Consistent marginals for a spin-½ chain with XIZ, XX and ZX terms

Each site n ∈ ℤ has a spin ½, with Pauli matrices Xₙ, Yₙ, Zₙ, and

H = Σₙ [−XₙZₙ₊₂ + 0.5 XₙXₙ₊₁ − ZₙXₙ₊₁].

Bound the ground-state energy per site, e, by requiring a cluster's density matrix to look translation invariant.

Gaps and percentages come from the printed, rounded numbers, unless stated otherwise.

On sites 1, 2, 3, sharing each term equally among its copies gives

K = −X₁Z₃ + (1/4) (X₁X₂ + X₂X₃) − (1/2) (Z₁X₂ + Z₂X₃),

whose translates add up to H. The lowest of the 8 levels of K is −1.48251. The lowest is a root of 16λ⁴ − 52λ² + 37. So e ≥ −1.4826 (bounds are verified and rounded outwards). Averaged over translations, the true state has the same reduced density matrix (marginal) on sites 1, 2 and on 2, 3, and minimizing ⟨K⟩ under that condition raises the bound to −1.4073. To see what matters, each row below requires one more operator to have the same mean on all its copies in the cluster. Each was picked for its gain and simplicity, from up to 13 tried at that step.

operator | copies' means in the previous optimal density matrix | e ≥ | part of the full gain so far | lost if only this row is dropped (from unrounded values)
XₙZₙ₊₁ | 0.07, −0.87 | −1.4207 | 82% | 27%
ZₙXₙ₊₁ | 0.47, 0.34 | −1.4150 | 90% | 10%
XₙXₙ₊₁ | −0.50, −0.32 | −1.4090 | 98% | 1%
ZₙZₙ₊₁ | −0.35, −0.45 | −1.4073 | 100% | 2%

The multipliers of these conditions add terms that cancel between translates. Rounded, they give the certificate

K′ = −X₁Z₃ + 0.2 X₁X₂ + 0.3 X₂X₃ − 0.4 Z₁X₂ − 0.6 Z₂X₃ + 0.1 X₁Z₂ − 0.1 X₂Z₃.

The multiplier of ZₙZₙ₊₁ rounds to zero. The lowest of the 8 levels of K′ is −1.409801. The lowest is a root of 400λ⁴ − 1336λ² − 64λ + 985. So e ≥ −1.40981. The last row's −1.4073 uses the multipliers before rounding, in a separate certificate.

Matrix-product states of bond dimension χ give e ≤ −1.186 (χ = 2), −1.206 (χ = 4), −1.223 (χ = 8), −1.226 (χ = 16) and −1.227 (χ = 32). The best product state found has −1.103, so the correlation energy is about 0.124. The table's three lower bounds impose no condition, equal means for the terms of H, and equal marginals. The gap from the third to −1.227 is given relative to the correlation energy.

cluster | states | no condition | terms of H | marginals | gap | time
1, 2, 3 | 8 | −1.4826 | −1.438 | −1.4073 | 145% | 0.3 s
1…4 | 16 | −1.441 | −1.4073 | −1.4073 | 145% | 0.02 s
1…5 | 32 | −1.375 | −1.315 | −1.274 | 38% | 0.03 s
1…6 | 64 | −1.338 | −1.305 | −1.270 | 35% | 0.1 s
1…7 | 128 | −1.303 | −1.276 | −1.253 | 21% | 3 s

Hence −1.253 ≤ e ≤ −1.227. The lower bound comes from the marginals on sites 1…7, by a separate certificate that is not printed. On sites 1…7, operators outside H close 47% of the gap left at −1.276.

uncertified mean | optimum on 3 spins | on 7 | trial state
XₙZₙ₊₂ | 0.768 | 0.562 | 0.547
XₙXₙ₊₁ | −0.395 | −0.375 | −0.363
ZₙXₙ₊₁ | 0.442 | 0.503 | 0.499
XₙZₙ₊₁ | −0.442 | −0.399 | −0.366
ZₙZₙ₊₁ | −0.395 | −0.333 | −0.304

The optimum has entropy 1.00 bits on sites 1, 2, 3 but 1.43 on 1, 2, a drop that no translation-invariant state can have. On 1…7 the drop is 0.35 bits.

With coefficient g on O = ZₙXₙ₊₁, equal marginals within sites 1…6 and freshly optimized trial states with χ ≤ 16 give:

g | e ≥ | e ≤ | product state | gap | ⟨O⟩ at the optimum | in the trial state
−0.25 | −0.941 | −0.894 | −0.781 | 42% | 0.384 | 0.347
−0.5 | −1.041 | −0.992 | −0.877 | 43% | 0.413 | 0.428
−1 | −1.270 | −1.226 | −1.103 | 36% | 0.505 | 0.499
−1.5 | −1.534 | −1.486 | −1.350 | 35% | 0.549 | 0.534
−2 | −1.817 | −1.759 | −1.598 | 36% | 0.570 | 0.556